Ising model on the Cairo pentagonal lattice, with J₁, J₂, J₄, J₅, J₆ and J₇

The infinite Cairo pentagonal lattice has sites (0,0), (4,4) of type A and (1,−3), (−3,−1), (3,1), (−1,3) of type B, repeated with periods (8,0) and (0,8), with metric R² = x² + y². Each site has a spin σ = ±1, and H = Σ J σᵢσⱼ, counting each pair once, with couplings labelled by symmetry class.

class | R² | example | pairs per site
1 | 8 | (5,−1) to (3,1), B–B | 1/3
2 | 10 | (0,0) to (3,1), A–B | 4/3
4 | 26 | (0,0) to (1,5), A–B | 4/3
5 | 32 | (0,0) to (4,4), A–A | 2/3
6 | 40 | (−3,−1) to (3,1), B–B | 2/3
7 | 52 | (1,−3) to (−5,1), B–B | 4/3

Bound the ground-state energy per site, E₀, for (J₁, J₂, J₄, J₅, J₆, J₇) = (3, 3, 1, 1, −1, 1), (12, −7, 9, 8, 8, −9), (6, 3, 3, 1, 3, −1), (−4, −2, 1, 1, 1, 1) and (5, −5, 5, −5, −2, 5).

With spatial averages C = ⟨σᵢσⱼ⟩, the energy per site is E = (1/3)J₁C₁ + (4/3)J₂C₂ + (4/3)J₄C₄ + (2/3)J₅C₅ + (2/3)J₆C₆ + (4/3)J₇C₇. An inequality that holds in every state of a small cluster can be averaged over all the cluster's symmetry images. That makes it a linear constraint on these moments in any configuration, periodic or not. Below, a, b, c, … are the values on a cluster's sites, in order, and brackets give the classes of their pairs. Each step adds a constraint that the last optimum violates, and minimizes E again. The steps were picked from a wider search, with the final certificate known.

For (3, 3, 1, 1, −1, 1), E = C₁ + 4C₂ + (4/3)C₄ + (2/3)C₅ − (2/3)C₆ + (4/3)C₇. Term by term, E ≥ −9 at the moments (C₁, C₂, C₄, C₅, C₆, C₇) = (−1, −1, −1, −1, 1, −1).
On the triangle a (1,−3), b (0,0), c (−5,1) [ab in class 2; bc in 4; ac in 7], ⟨(a+b+c)²⟩ = 3 + 2C₂ + 2C₄ + 2C₇ ≥ 1, as the sum is odd, so L₁ = 1 + C₂ + C₄ + C₇ ≥ 0. It was −2 at the last optimum; now linear programming gives E ≥ −19/3 at (−1, −1, −1, −1, 1, 1).
On the triangle a (0,0), b (3,1), c (4,4) [ab, bc in 2; ac in 5], (a+b+c)² ≥ 1 gives L₂ = 1 + 2C₂ + C₅ ≥ 0. It was −2; now E ≥ −5 at (−1, −1, −1, 1, 1, 1).
On (5,−1), (0,0), (3,1) [ac in 1; bc in 2; ab in 4], (a+b+c)² ≥ 1 gives L₃ = 1 + C₁ + C₂ + C₄ ≥ 0. It was −2, but (−1, −1, 1, 1, 1, −1) still reaches −5.
On (5,−1), (−1,3), (1,5) [bc in 1; ab, ac in 7], (a+b+c)² ≥ 1 gives L₄ = 1 + C₁ + 2C₇ ≥ 0. It was −2; now E ≥ −13/3 at (−1/3, −1, 1/3, 1, 1, −1/3).
On (4,−4), (0,0), (3,1) [bc in 2; ac in 4; ab in 5], (b+c−a)² ≥ 1 gives L₅ = 1 + C₂ − C₄ − C₅ ≥ 0. It was −4/3; now E ≥ −35/9 at (−1/3, −2/3, 0, 1/3, 1, −1/3).
On a (0,0), b (3,1), c (5,7), d (−1,3) [ab, da in 2; bc in 6; cd in 7], one of a ≠ b, b = c, c ≠ d, d ≠ a must fail. Their failure rates obey 2(1 + C₂)/2 + (1 − C₆)/2 + (1 + C₇)/2 ≥ 1, or L₆ = 2 + 2C₂ − C₆ + C₇ ≥ 0. It was −2/3; now E ≥ −31/9 at (−1/3, −2/3, 0, 1/3, 1/3, −1/3).
The certificate is E + 31/9 = (4/9)L₁ + (2/3)L₂ + (8/9)L₃ + (1/9)L₄ + (2/3)L₆, in which no term is negative. From above, a search of periodic cells suggests σ = −1 only where y ≡ 0, 1, 5, 7, 9, 11, 15, 16, 20 mod 24 (18-site cell). Per cell 4 of 6, 20 of 24, 12 of 24, 4 of 12, 4 of 12 and 16 of 24 pairs are antiparallel, which matches the optimum, so E₀ = −31/9.
Relative to the ordering energy (a uniformly random configuration’s energy minus this one’s), 31/9, the gap went 161%, 84%, 45%, 45%, 26%, 13%, 0, and dropping one constraint reopens it to 26% (L₁), 39% (L₂), 45% (L₃), 6.5% (L₄) or 13% (L₆). For general couplings the multipliers are (2J₂ + 6J₄ + 4J₆ + 4J₇ − 2J₁ − 2J₅)/9 on L₁, (J₂ − J₄ + J₅ + J₆)/3 on L₂, (2J₁ + J₂ + 3J₄ − J₅ − J₆ − 4J₇)/9 on L₃, (J₁ − J₂ − 3J₄ + J₅ + J₆ + 4J₇)/9 on L₄, (J₂ − J₄ − J₅ + J₆)/3 on L₅ and −2J₆/3 on L₆. Varying J₅ alone, the proof holds for 0 ≤ J₅ ≤ 1. Below 0 the structure is beaten by σ = +1 on type A and σ = −1 on type B, with moments (1, −1, −1, 1, 1, 1).

For (12, −7, 9, 8, 8, −9), E = 4C₁ − (28/3)C₂ + 12C₄ + (16/3)C₅ + (16/3)C₆ − 12C₇. With L₁ to L₆, E ≥ −48 at (−1, 1, −1, −1, −1, 1).
On the sites of L₁, (b+c−a)² ≥ 1 gives L₇ = 1 − C₂ + C₄ − C₇ ≥ 0. It was −2; now E ≥ −80/3 at (−1, 0, 0, −1, −1, 1).
On the sites of L₄, (b+c−a)² ≥ 1 gives L₈ = 1 + C₁ − 2C₇ ≥ 0. It was −2; now E ≥ −76/3 at (−1, 1/2, −1/2, −1, −1, 0).
On (5,−1), (0,0), (4,4) [ab, ac in 4; bc in 5], (a+b+c)² ≥ 1 gives L₉ = 1 + 2C₄ + C₅ ≥ 0. It was −1; now E ≥ −24 at (−1, 1, 0, −1, −1, 0).
On (−3,−1), (0,0), (3,1) [ab, bc in 2; ac in 6], (a−b+c)² ≥ 1 gives L₁₀ = 1 − 2C₂ + C₆ ≥ 0. It was −2; now E ≥ −56/3 at (1, 0, 0, −1, −1, 1).
On a (3,1), b (5,−1), c (1,5), d (−3,−1) [ab in 1; da in 6; bc, cd in 7], one of a = b, b = c, c = d, d ≠ a must fail. Their failure rates obey (1 − C₁)/2 + 2(1 − C₇)/2 + (1 + C₆)/2 ≥ 1, or L₁₁ = 2 − C₁ + C₆ − 2C₇ ≥ 0. It was −2; now E ≥ −52/3 at (0, 0, −1/2, 0, −1, 1/2).
On a (−3,−1), b (1,5), c (7,3), d (9,−3), e (3,1) [bc, cd, ea in 6; ab, de in 7], one of a = b, b ≠ c, c ≠ d, d = e, e ≠ a must fail. Their failure rates obey 2(1 − C₇)/2 + 3(1 + C₆)/2 ≥ 1, or L₁₂ = 3 + 3C₆ − 2C₇ ≥ 0. It was −1; now E ≥ −256/15 at (1/5, 1/5, −1/5, −3/5, −3/5, 3/5).
On (−3,−1), (3,1), (1,5) [bc in a further class 3, with R² = 20; ab in 6; ac in 7], (a+b−c)² ≥ 1 gives 1 + C₆ − C₇ − C₃ ≥ 0. On the centred square a (1,−3), b (−3,−1), c (0,0), d (3,1), e (−1,3) [ac, bc, cd, ce in 2; ab, ad, be, de in 3; ae, bd in 6], ⟨(a+b−c+d+e)²⟩ = 5 − 8C₂ + 4C₆ + 8C₃ ≥ 1, so 1 − 2C₂ + C₆ + 2C₃ ≥ 0. Adding these two with weights 2 and 1 cancels C₃ and leaves L₁₃ = 3 − 2C₂ + 3C₆ − 2C₇ ≥ 0. It was −2/5; now E ≥ −152/9 at (1/3, 1/3, 0, −1, −1/3, 2/3).
On the sites of L₂, (a−b+c)² ≥ 1 gives L₁₄ = 1 − 2C₂ + C₅ ≥ 0. It was −2/3; now E ≥ −50/3 at (0, 1/4, −1/4, −1/2, −1/2, 1/2).
The certificate is E + 50/3 = 2L₇ + 4L₈ + 5L₉ + (7/3)L₁₀ + L₁₃ + (1/3)L₁₄. Take σ = −1 only where 3x + y ≡ 0, 6, 10, 14, 18, 24 mod 32 (24-site cell). Per cell 4 of 8, 12 of 32, 20 of 32, 12 of 16, 12 of 16 and 8 of 32 pairs are antiparallel, which matches the optimum, so E₀ = −50/3.
Relative to the ordering energy, 50/3, the gap went 188%, 60%, 52%, 44%, 12%, 4.0%, 2.4%, 1.3%, 0, and dropping one constraint reopens it to 12% (L₇), 39% (L₈), 37% (L₉), 9.3% (L₁₀), 2.4% (L₁₃) or 1.3% (L₁₄). The simpler choice of σ = −1 only where x ≡ 1, 4, 5 mod 8 (6-site cell) has moments (−1, 0, 0, −1, −1, 0), so the certificate's nonzero term is L₇ = 1, and it lies 2·1 = 2 above the lower bound.

For (6, 3, 3, 1, 3, −1), E = 2C₁ + 4C₂ + 4C₄ + (2/3)C₅ + 2C₆ − (4/3)C₇. With L₁ to L₁₄, E ≥ −46/7 at (3/7, −5/7, −5/7, 3/7, −5/7, 3/7).
On the sites of L₁₀, (a+b+c)² ≥ 1 gives L₁₅ = 1 + 2C₂ + C₆ ≥ 0. It was −8/7; now E ≥ −38/7 at (−1/7, −1/7, −5/7, 3/7, −5/7, 3/7).
On (−3,−1), (3,1), (1,5) [bc in 3; ab in 6; ac in 7], (a+b−c)² ≥ 1 gives 1 + C₆ − C₇ − C₃ ≥ 0. On the centred square a (1,−3), b (−3,−1), c (0,0), d (3,1), e (−1,3) [ac, bc, cd, ce in 2; ab, ad, be, de in 3; ae, bd in 6], ⟨(a+b+c+d+e)²⟩ = 5 + 8C₂ + 4C₆ + 8C₃ ≥ 1, so 1 + 2C₂ + C₆ + 2C₃ ≥ 0. Adding these two with weights 2 and 1 cancels C₃ and leaves L₁₆ = 3 + 2C₂ + 3C₆ − 2C₇ ≥ 0. It was −2/7; now E ≥ −16/3 at (0, −1/4, −3/4, 1/2, −1/2, 1/2).
The certificate is E + 16/3 = 2L₃ + (2/3)L₇ + (2/3)L₉ + L₁₅ + (1/3)L₁₆. Take σ = −1 only where y ≡ 0, 1, 4, 8, 11, 12, 15, 19, 21, 23, 25, 29 mod 32 (24-site cell). Per cell 4 of 8, 20 of 32, 28 of 32, 4 of 16, 12 of 16 and 8 of 32 pairs are antiparallel, which matches the optimum, so E₀ = −16/3.
Relative to the ordering energy, 16/3, the gap went 23%, 1.8%, 0, and dropping one constraint reopens it to 38% (L₃), 4.2% (L₇), 25% (L₉), 8.3% (L₁₅) or 1.8% (L₁₆). For general couplings the multipliers are (J₁ − J₂ + J₄ − J₅ + J₆ + 2J₇)/3 on L₃, (J₂ + 3J₄ − J₁ − 3J₅ − J₆ − 2J₇)/3 on L₇, (J₂ − J₄ + J₅ − J₆ − 2J₇)/3 on L₈, 2J₅/3 on L₉, (9J₂ + 3J₄ − 3J₁ − 3J₅ − 5J₆ − 6J₇)/6 on L₁₅ and (J₁ − 3J₂ − J₄ + J₅ + 3J₆ + 2J₇)/6 on L₁₆. Varying J₆ alone, the proof holds for 7/3 ≤ J₆ ≤ 3. Below 7/3 the structure is beaten by σ = +1 on type A and σ = −1 on type B, with moments (1, −1, −1, 1, 1, 1).

For (−4, −2, 1, 1, 1, 1), E = −(4/3)C₁ − (8/3)C₂ + (4/3)C₄ + (2/3)C₅ + (2/3)C₆ + (4/3)C₇. With L₁ to L₁₆, E ≥ −16/3 at (1, 1, −1, 1, 1, −1).
On the sites of L₃, (a+b−c)² ≥ 1 gives L₁₇ = 1 − C₁ − C₂ + C₄ ≥ 0. It was −2; now E ≥ −4 at (1, 0, 0, −1, −1, −1).
On the sites of L₁₁, one of a = b, b ≠ c, c ≠ d, d ≠ a must fail. Their failure rates obey (1 − C₁)/2 + 2(1 + C₇)/2 + (1 + C₆)/2 ≥ 1, or L₁₈ = 2 − C₁ + C₆ + 2C₇ ≥ 0. It was −2; now E ≥ −28/9 at (1/3, 1/3, −1/3, −1/3, −1/3, −2/3).
On (0,0), (−5,1), (1,5) [ab, ac in 4; bc in 7], (a+b+c)² ≥ 1 gives L₁₉ = 1 + 2C₄ + C₇ ≥ 0. It was −1/3; now E ≥ −64/21 at (3/7, 3/7, −1/7, −1/7, −1/7, −5/7).
On (5,−1), (3,1), (−1,3) [ab in 1; bc in 3; ac in 7], (a−b+c)² ≥ 1 gives 1 − C₁ + C₇ − C₃ ≥ 0. On the centred square a (1,−3), b (−3,−1), c (0,0), d (3,1), e (−1,3) [ac, bc, cd, ce in 2; ab, ad, be, de in 3; ae, bd in 6], ⟨(a+b−c+d+e)²⟩ = 5 − 8C₂ + 4C₆ + 8C₃ ≥ 1, so 1 − 2C₂ + C₆ + 2C₃ ≥ 0. Adding these two with weights 2 and 1 cancels C₃ and leaves L₂₀ = 3 − 2C₁ − 2C₂ + C₆ + 2C₇ ≥ 0. It was −2/7; now E ≥ −3 at (1/2, 1/4, −1/4, −1/2, −1/2, −1/2).
On the centred square a (1,−3), b (−3,−1), c (0,0), d (3,1), e (−1,3) [ac, bc, cd, ce in 2; ab, ad, be, de in 3; ae, bd in 6], ⟨(a+b−c+d+e)²⟩ = 5 − 8C₂ + 4C₆ + 8C₃ ≥ 1, so 1 − 2C₂ + C₆ + 2C₃ ≥ 0. On a (5,−1), b (0,0), c (3,1), d (−1,3), e (4,4) [ac in 1; bc, bd, ce in 2; cd in 3; ab, ae, de in 4; be in 5; ad in 7], ⟨(a+b−c+d+e)²⟩ = 5 − 2C₁ − 2C₂ + 6C₄ + 2C₅ + 2C₇ − 2C₃ ≥ 1, so 2 − C₁ − C₂ + 3C₄ + C₅ + C₇ − C₃ ≥ 0. Adding these two with weights 1 and 2 cancels C₃ and leaves L₂₁ = 5 − 2C₁ − 4C₂ + 6C₄ + 2C₅ + C₆ + 2C₇ ≥ 0. It was −1; now E ≥ −26/9 at (1/3, 1/2, −1/6, 0, 0, −2/3).
On (1,−3), (−5,1), (1,5) [ab, bc in 7; ac in a further class 9, with R² = 64], (a+b+c)² ≥ 1 gives 1 + 2C₇ + C₉ ≥ 0. On a (1,−3), b (5,−1), c (0,0), d (3,1), e (−1,3), f (1,5) [bd, ef in 1; ac, cd, ce in 2; ab, ad, de, df in 3; bc, cf in 4; ae in 6; be, bf in 7; af in 9], ⟨(b+2c+f−a−d−e)²⟩ = 9 − 4C₁ − 12C₂ + 8C₄ + 2C₆ − 2C₉ ≥ 1, so 4 − 2C₁ − 6C₂ + 4C₄ + C₆ − C₉ ≥ 0. Adding these two cancels C₉ and leaves L₂₂ = 5 − 2C₁ − 6C₂ + 4C₄ + C₆ + 2C₇ ≥ 0. It was −2/3; now E ≥ −17/6 at (1/2, 3/8, −1/8, −1/4, −1/4, −1/2).
The certificate is E + 17/6 = (1/3)L₁₄ + (5/12)L₂₀ + (1/6)L₂₁ + (1/12)L₂₂. Take σ = −1 only at (1,−11), (−3,−9), (5,−9), (0,−8), (−5,−7), (3,−7), (−11,−1), (13,−1), (0,0), (−13,1), (3,1), (11,1), (−1,3), (15,3), (−12,4), (−4,4), (4,4), (12,4), (1,5), (−3,7), (0,8), (0,16), with periods (16,−16), (8,24) (48-site cell). Per cell 4 of 16, 20 of 64, 36 of 64, 20 of 32, 20 of 32 and 48 of 64 pairs are antiparallel, which matches the optimum, so E₀ = −17/6.
Relative to the ordering energy, 17/6, the gap went 88%, 41%, 9.8%, 7.6%, 5.9%, 2.0%, 0, and dropping one constraint reopens it to 18% (L₁₄), 4.2% (L₂₀), 5.9% (L₂₁) or 2.0% (L₂₂). The simpler choice of σ = −1 only at (5,−1), (0,0), (3,1), (−1,3), (1,5), (0,8), with periods (8,8), (8,−8) (12-site cell) has moments (1, 0, 0, −1, −1, 0), so the certificate's nonzero term is L₂₂ = 2, and it lies (1/12)·2 = 1/6 above the lower bound.

For (5, −5, 5, −5, −2, 5), E = (5/3)C₁ − (20/3)C₂ + (20/3)C₄ − (10/3)C₅ − (4/3)C₆ + (20/3)C₇. With L₁ to L₂₂, E ≥ −199/13 at (−7/13, 11/13, −5/13, 1, 1, −3/13).
On the sites of L₅, (a−b+c)² ≥ 1 gives L₂₃ = 1 − C₂ + C₄ − C₅ ≥ 0. It was −16/13; now E ≥ −11 at (1/5, 3/5, −1/5, 1/5, 1, −3/5).
On the sites of L₆, one of a = b, b = c, c ≠ d, d = a must fail. Their failure rates obey 2(1 − C₂)/2 + (1 − C₆)/2 + (1 + C₇)/2 ≥ 1, or L₂₄ = 2 − 2C₂ − C₆ + C₇ ≥ 0. It was −4/5; now E ≥ −563/57 at (−1/19, 11/19, −5/19, 3/19, 7/19, −9/19).
On a (0,0), b (−5,1), c (3,1), d (−1,3), e (1,5) [de in 1; ac, ad in 2; bd, cd, ce in 3; ab, ae in 4; be in 7; bc in 9], ⟨(a+b−c−d+e)²⟩ = 5 − 2C₁ − 4C₂ + 4C₄ + 2C₇ − 2C₃ − 2C₉ ≥ 1, so 2 − C₁ − 2C₂ + 2C₄ + C₇ − C₃ − C₉ ≥ 0. On a (1,−3), b (−3,−1), c (0,0), d (−5,1), e (1,5) [bd in 1; ac, bc in 2; ab in 3; cd, ce in 4; ad, be, de in 7; ae in 9], ⟨(a+b−c+d+e)²⟩ = 5 + 2C₁ − 4C₂ − 4C₄ + 6C₇ + 2C₃ + 2C₉ ≥ 1, so 2 + C₁ − 2C₂ − 2C₄ + 3C₇ + C₃ + C₉ ≥ 0. Adding these two cancels C₃ and C₉ and leaves 4 − 4C₂ + 4C₇ ≥ 0, or L₂₅ = 1 − C₂ + C₇ ≥ 0. It was −1/19; now E ≥ −69/7 at (−1/7, 4/7, −2/7, 1/7, 3/7, −3/7).
The certificate is E + 69/7 = (5/3)L₄ + (2/21)L₁₄ + (34/21)L₁₉ + (24/7)L₂₃ + (4/3)L₂₄ + (8/21)L₂₅. Take σ = −1 only where x + y ≡ 2 mod 4 (6-site cell). Per cell 0 of 2, 4 of 8, 4 of 8, 0 of 4, 0 of 4 and 8 of 8 pairs are antiparallel, and the moments are (1, 0, 0, 1, 1, −1), so −69/7 ≤ E₀ ≤ −29/3. The gap, (2/21)·2 = 4/21, comes from L₁₄ = 2. The search did not close it.
Relative to the ordering energy, 29/3, the gap went 58%, 14%, 2.2%, 2.0%, and dropping one constraint widens it to 34% (L₄), 2.3% (L₁₄), 14% (L₁₉), 41% (L₂₃), 9.9% (L₂₄) or 2.2% (L₂₅).

The searches whose results were kept took 0.8 s.